Bounds on the magnetization of the Kondo lattice model on the two-leg ladder at n = 5/8

Spin-½ electrons move on an infinite one-dimensional lattice with sites A and B in each cell. Each site i also has a localized spin ½, labelled i′. Each cell's bonds, with the far end's cell offset in brackets, are of two types:
  α (legs): A–A(1), B–B(1), with t = 1
  β (rungs): A–B, with t = 0.7
Each site has three bonds.

  H = −Σ_bonds t T_ij + Σ_sites J_K S_i·S_i′,

with T_ij = Σ_σ (c†_iσ c_jσ + h.c.), n_i = n_i↑ + n_i↓ and S_i the spin at i. Here J_K = 2. There are n = 5/8 electrons per site, or 5/4 per cell. Let m be twice the total Sᶻ per site, and e(m) the lowest energy per site at that m. How large can m be in a ground state, with and without a field term −b m?

Bounds are rounded outwards (lower ones down, upper ones up), the lines' intercepts down and trial values Φ up. Percentages come from the printed numbers, and the percentage of saturation is rounded up.

Lower bounds come from Anderson's argument. In a symmetry-averaged state equivalent terms have equal means, so one cell of H − μ Σ n_i − 2bSᶻ has the same mean as any cluster operator h with the same total coefficient for each type of term. That mean is at least the lowest level of h over all particle numbers. All sites are equivalent. The coefficients are optimized on the sites A0 B0 A1, and then on A0 A1 B1 A2, there with T_ij and S_i·S_j allowed on further pairs, in 0.8 s a point. Sites are named by position, so B1 is site B of cell 1. Upper bounds are from matrix-product states of bond dimension up to 56. The gap between the two is given relative to the energy 0.587 that the lowest trial state gains over uncorrelated sites, filled at random so as to minimize just the on-site terms. These have energy −0.938.

At m = 3/8, with sites numbered from 1 as listed, the coefficients on three sites, at μ = −1.8 and b = 0.06, round to
  h = −2 T_13 − 0.7 T_12 + 2.46 S_1·S_1′ + 1.54 S_3·S_3′ + 2.06 n_1 + 0.18 n_2 + 1.36 n_3 − 0.28 Sᶻ_1 + 0.1 Sᶻ_2 − 0.06 Sᶻ_3 − 0.1 Sᶻ_1′ − 0.01 Sᶻ_2′ − 0.13 Sᶻ_3′.
With 0, 1, 2, … electrons the lowest levels are about −0.12, −1.667, −1.667, −1.56, −1.01, 2.00, 7.08. The proved minimum gives e ≥ [−1.6671 − 1.8 × 1.25 + 0.06 × 0.75]/2 ≥ −1.937. A separate certificate, not shown, has less rounded coefficients, and its own minimum over all particle numbers gives −1.933.

At m = 11/8, the coefficients on three sites, at μ = −1.38 and b = 1.93, round to
  h = −2 T_13 − 0.7 T_12 + 2.56 S_1·S_1′ + 1.44 S_3·S_3′ + 1.39 n_1 + 0.35 n_2 + 1.02 n_3 − 4.18 Sᶻ_1 − 0.7 Sᶻ_2 − 2.84 Sᶻ_3 − 4.9 Sᶻ_1′ − 2.82 Sᶻ_3′.
The levels are about −3.86, −6.027, −6.031, −6.025, −5.08, −2.91, 1.66. The proved minimum gives e ≥ [−6.0313 − 1.38 × 1.25 + 1.93 × 2.75]/2 ≥ −1.225.

The table's other lower bounds, including all those on 4 sites, come from separate certificates that are not shown. Unless stated otherwise, what follows uses the better lower bound in each row. Full polarization is m = 13/8. Each certificate holds at every m, as a line of slope b below e(m).
m | lower bound, 3 sites | lower bound, 4 sites | upper bound | gap | the better bound's line
0 | −1.940 | −1.723 | −1.525 | 34% | −1.723
3/8 | −1.933 | −1.714 | −1.520 | 33% | −1.748 + 0.09m
5/8 | −1.905 | −1.678 | −1.441 | 40% | −1.812 + 0.214m
7/8 | −1.827 | −1.615 | −1.308 | 52% | −2.072 + 0.522m
9/8 | −1.609 | −1.416 | −1.113 | 52% | −2.789 + 1.22m
11/8 | −1.225 | −0.954 | −0.811 | 24% | −3.605 + 1.928m
13/8 | −0.640 | −0.452 | −0.317 | 23% | –
At full polarization any large enough b will do, so no line is listed.

Without a field, no line may lie above a trial energy at the ground state's m. Here the state with m = 0 reaches −1.525, so m ≤ (−1.525 + 2.789)/1.22 ≤ 1.04. That is 64% of saturation at most. By convexity and spin reversal e(0) is the minimum, so full polarization costs at least −0.452 + 1.525 = 1.073 and at most −0.317 + 1.723 = 1.406 per site. To beat the state with m = 11/8, saturation needs b ≥ (−0.452 + 0.811)/0.25 ≥ 1.436.

In a field, m minimizes e − bm. A line a + sm and a trial value Φ of e − bm then require a + (s − b)m ≤ Φ.
  At b = 0.4 the state with m = 5/8 reaches −1.691, so m ≤ (−1.691 + 3.605)/(1.928 − 0.4) ≤ 1.26.
  At b = 0.8 the state with m = 9/8 reaches −2.013, so m ≥ (−2.013 + 1.748)/(0.09 − 0.8) ≥ 0.37 and m ≤ (−2.013 + 3.605)/(1.928 − 0.8) ≤ 1.42.
  At b = 1.2 the state with m = 9/8 reaches −2.463, so m ≥ (−2.463 + 1.812)/(0.214 − 1.2) ≥ 0.66 and m ≤ (−2.463 + 3.605)/(1.928 − 1.2) ≤ 1.57.
  At b = 1.5 the state with m = 11/8 reaches −2.873, so m ≥ (−2.873 + 1.812)/(0.214 − 1.5) ≥ 0.82.

Convexity also brackets the field that holds a given m between chords (lower limits under 0.01 are left out):
  m = 3/8: b ≤ (−1.113 + 1.714)/0.75 ≤ 0.81
  m = 5/8: b ≤ (−1.113 + 1.678)/0.5 ≤ 1.13
  m = 7/8: b ≤ (−0.811 + 1.615)/0.5 ≤ 1.61
  m = 9/8: b ≥ (−1.416 + 1.520)/0.75 ≥ 0.13 and b ≤ (−0.317 + 1.416)/0.5 ≤ 2.20
  m = 11/8: b ≥ (−0.954 + 1.308)/0.5 ≥ 0.70 and b ≤ (−0.317 + 0.954)/0.25 ≤ 2.55